Three strictly correlated electrons in a row of two model atoms

On a continuous line, the density ρ is a sum of normalized peaks, with weights 1 for exp(−|x|) and 2 for exp(−2|x − 2|). Pairs at distance d repel with w = 1/(d + 1). V is the least mean repulsion of any plan, a joint distribution of the three positions with density ρ.

Bounds on the repulsion are rounded outwards (lower ones down, upper ones up), but the terms of a sum to the nearest. Gaps come from the printed numbers.

Let N(x) be the mean number to the left of x. For falling, convex w, Seidl's plan is optimal (Colombo, De Pascale and Di Marino): draw t uniformly from (0, 1), and put the electrons where N(x) = t, t + 1 and t + 2. It keeps the count in every interval as steady as whole numbers allow. Here the electrons' territories meet at x = 1.10 and 2.03.

To bound its energy, cut t into K equal slices. Since w is convex, a pair's mean repulsion in a slice is at least w at its mean distance (Jensen), and at most the chord of w there, drawn across all distances that the positions' ranges allow (w at the least, if they are unbounded). For K = 5, with the chords from unrounded positions:
t | ranges of the positions | mean positions | repulsion ≥ | ≤
0 to 0.2 | −∞ to −0.93, 1.10 to 1.43, 2.03 to 2.15 | −1.924, 1.278, 2.089 | 0.2380 + 0.1995 + 0.5522 ≥ 0.989 | 1.143
0.2 to 0.4 | −0.93 to −0.25, 1.43 to 1.65, 2.15 to 2.30 | −0.551, 1.546, 2.221 | 0.3229 + 0.2651 + 0.5970 ≥ 1.185 | 1.203
0.4 to 0.6 | −0.25 to 0.16, 1.65 to 1.81, 2.30 to 2.51 | −0.039, 1.733, 2.398 | 0.3608 + 0.2910 + 0.6006 ≥ 1.252 | 1.267
0.6 to 0.8 | 0.16 to 0.63, 1.81 to 1.93, 2.51 to 2.88 | 0.391, 1.873, 2.674 | 0.4029 + 0.3046 + 0.5552 ≥ 1.262 | 1.284
0.8 to 1 | 0.63 to 1.10, 1.93 to 2.03, 2.88 to ∞ | 0.877, 1.984, 3.450 | 0.4746 + 0.2799 + 0.4055 ≥ 1.160 | 1.386

Averaging over the slices, with the last upper bound standing for V in gap/V:
K | V ≥ | V ≤ | gap/V | time
1 | 1.13 | 2.52 | 118% | 0.03 s
2 | 1.15 | 1.53 | 32% | 0.01 s
5 | 1.1696 | 1.2566 | 7.4% | 0.02 s
20 | 1.1766 | 1.1879 | 0.96% | 0.06 s
100 | 1.17777 | 1.17911 | 0.11% | 0.3 s
500 | 1.177914 | 1.178093 | 0.015% | 1 s

The dual certificate is the Kantorovich potential u, whose slope at x is the leftward force from the other electrons when one is at x. With u(−∞) = 0, uncertified and from unrounded positions:
x | ρ | N(x) | the others | u′ | u
−3.5 | 0.015 | 0.015 | 1.1, 2.0 | 0.05 | 0.33
−3 | 0.025 | 0.025 | 1.2, 2.0 | 0.07 | 0.36
−2.5 | 0.041 | 0.041 | 1.2, 2.1 | 0.08 | 0.40
−2 | 0.068 | 0.068 | 1.2, 2.1 | 0.09 | 0.44
−1.5 | 0.11 | 0.112 | 1.3, 2.1 | 0.12 | 0.49
−1 | 0.19 | 0.186 | 1.4, 2.1 | 0.14 | 0.56
−0.5 | 0.32 | 0.310 | 1.6, 2.2 | 0.18 | 0.64
0 | 0.54 | 0.518 | 1.7, 2.4 | 0.22 | 0.74
0.5 | 0.40 | 0.747 | 1.9, 2.8 | 0.27 | 0.86
1 | 0.45 | 0.951 | 2.0, 3.7 | 0.32 | 1.01
1.5 | 0.85 | 1.256 | −0.7, 2.2 | 0.25 | 1.14
2 | 2.1 | 1.932 | 1.0, 3.5 | −0.08 | 1.23
2.5 | 0.78 | 2.591 | 0.1, 1.8 | −0.44 | 1.03
3 | 0.30 | 2.840 | 0.7, 2.0 | −0.33 | 0.84
3.5 | 0.11 | 2.935 | 1.0, 2.0 | −0.24 | 0.70
4 | 0.046 | 2.973 | 1.0, 2.0 | −0.18 | 0.59
4.5 | 0.019 | 2.988 | 1.1, 2.0 | −0.13 | 0.52

Moving the peaks, with their shapes fixed (K = 200):
centres | V ≥ | V ≤
0, 1 | 1.35553 | 1.35613
0, 1.5 | 1.26509 | 1.26568
0, 3 | 1.03448 | 1.03498
0, 4 | 0.93271 | 0.93315